Quantum energy of scalar vibrations on the hexagonal close-packed lattice with two types of bond at T = 1/10

The infinite hexagonal close-packed lattice has sites A and B in each cell (r₁,r₂,r₃). With a bare letter meaning cell 0, the bonds of type 1 are the translates of A–A(1,0,0), A–A(0,1,0), A–A(1,−1,0), A–B, A–B(1,0,0), A–B(0,1,0), B–B(1,0,0), B–B(0,1,0) and B–B(1,−1,0); those of type 2 are the translates of A–B(0,0,−1), A–B(1,0,−1) and A–B(0,1,−1). Each site has one displacement u, with mass 4 on A and 1 on B and a pinning energy (1/2)u². Bonds have energy ½κ(u − u′)², with κ = 2 on type 1 and 1 on type 2. With ħ and Boltzmann's constant 1, bound W, the excess of the quantum over the classical mean energy per mode.

Bounds are rounded outwards (lower ones down, upper ones up), and the gaps between them come from the printed numbers.

W is the mean of g = T(y coth y − 1), y = 5√x, over the eigenvalues x = ω² of D, the matrix of force constants with each row divided by the mass of its site. As a sum of 2Tx/(x + ν²) over Matsubara frequencies ν, g(x) has derivatives of alternating sign. The absolute entries of D map the site weights (1, 6) to (22, 213), at most 71/2 times as much, so x ≤ 71/2, and pinning gives x ≥ 1/4.

Site A has six springs of 2 to mass 4, three springs of 2 to mass 1 and three springs of 1 to mass 1, so Dᵢᵢ = 11/2 and (D²)ᵢᵢ = (11/2)² + 6×1/4 + 3×1 + 3×1/4 = 71/2.
Site B has three springs of 2 to mass 4, six springs of 2 to mass 1 and three springs of 1 to mass 4, so Dᵢᵢ = 22 and (D²)ᵢᵢ = 22² + 3×1 + 6×4 + 3×1/4 = 2047/4.

For k = 0, 1, …, the moments mₖ = ⟨xᵏ⟩ begin 1, 55/4, 2189/8, 50315/8, 4880273/32, 242544925/64, 1528721359/16. The means of (71/2 − x)xᵏ begin 87/4, 429/2, 54789/16, 2264457/32, 51977229/32, 4990918803/128. Those of (x − 1/4)xᵏ begin 27/2, 4323/16, 199071/32, 2414979/16, 480209577/128, and with both factors 3345/16, 53931/16, 4474125/64, 205644459/128.

A Gauss, Radau or Lobatto rule replaces the spectrum by a few weighted nodes with the same moments up to order K, fixing none, one or both ends of x's range as nodes. The others are the roots of a polynomial that is orthogonal under the weight which vanishes at those ends. The rule integrates a Hermite interpolant of g, whose remainder has one sign, so rules with a node at 1/4 give lower bounds and the others upper bounds.
K = 1: Lobatto gives (29/47) g(1/4) + (18/47) g(71/2) ≈ 0.0946 + 1.1026, so W ≥ 1.197.
   Gauss gives g(55/4), so W ≤ 1.755.
K = 2: Radau gives (451/1423) g(1/4) + (972/1423) g(1441/72) ≈ 0.0486 + 1.4596, so W ≥ 1.508.
   Radau gives 0.8484 g(286/29) + (451/2974) g(71/2) ≈ 1.247 + 0.437, so W ≤ 1.684.
K = 3: Lobatto gives 0.2434 g(1/4) + 0.6797 g(16.12) + 0.07690 g(71/2) ≈ 0.037 + 1.297 + 0.221, so W ≥ 1.555.
   Gauss, from the roots of 1804x² − 53910x + 247643, gives 0.5643 g(5.669) + 0.43574 g(24.214) ≈ 0.615 + 1.029, so W ≤ 1.644.
K = 4: Radau, from the roots of x² − 32.491x + 189.46, gives 0.09004 g(1/4) + 0.5161 g(7.617) + 0.39383 g(24.874) ≈ 0.0138 + 0.6606 + 0.9427, so W ≥ 1.617.
   Radau, from the roots of 809772x² − 22886630x + 98219299, gives 0.53331 g(5.2767) + 0.45003 g(22.986) + 0.016659 g(71/2) ≈ 0.559 + 1.034 + 0.048, so W ≤ 1.641.
K = 5: Lobatto, from the roots of x² − 30.8087x + 162.335, gives 0.06357 g(1/4) + 0.5132 g(6.746) + 0.41565 g(24.062) + 0.007623 g(71/2) ≈ 0.0098 + 0.6151 + 0.9779 + 0.0219, so W ≥ 1.624.
   Gauss, from the roots of 1632640x³ − 73608468x² + 924857850x − 2843963581, gives 0.4508 g(4.567) + 0.22222 g(14.874) + 0.32701 g(25.645) ≈ 0.4366 + 0.4063 + 0.7953, so W ≤ 1.639.

Gaps are relative to the last row's midpoint, W ≈ 1.64, and some odd K are skipped.
K | W ≥ | W ≤ | gap/W
6 | 1.6322 | 1.6377 | 0.34%
7 | 1.6332 | 1.6368 | 0.22%
8 | 1.6345 | 1.6366 | 0.13%
10 | 1.63554 | 1.63621 | 0.041%
12 | 1.63585 | 1.63612 | 0.016%
14 | 1.63594 | 1.63607 | 0.0079%
16 | 1.636000 | 1.636052 | 0.0032%
These rules and 16 exact moments took 0.2 s. The Wigner–Kirkwood series begins with about 11.458 − 380.03 + 20798 − 1.2608×10⁶ ≈ −1.240×10⁶, with growing terms. At K = 8, knowing only x ≤ 71 gives W ≤ 1.6367, and having no ceiling W ≤ 1.6368, which multiply the gap by 1.0 and 1.1. A floor of 0 in place of 1/4 gives W ≥ 1.6335, which multiplies it by 1.5.

Taking diagonal elements on B alone, with moments 1, 22, 2047/4, 98303/8, 301624, 240771233/32, …, bounds its kinetic energy per coordinate: 1.1608724 ≤ ⟨p²/2m⟩ ≤ 1.1608797, where classically it is 1/20.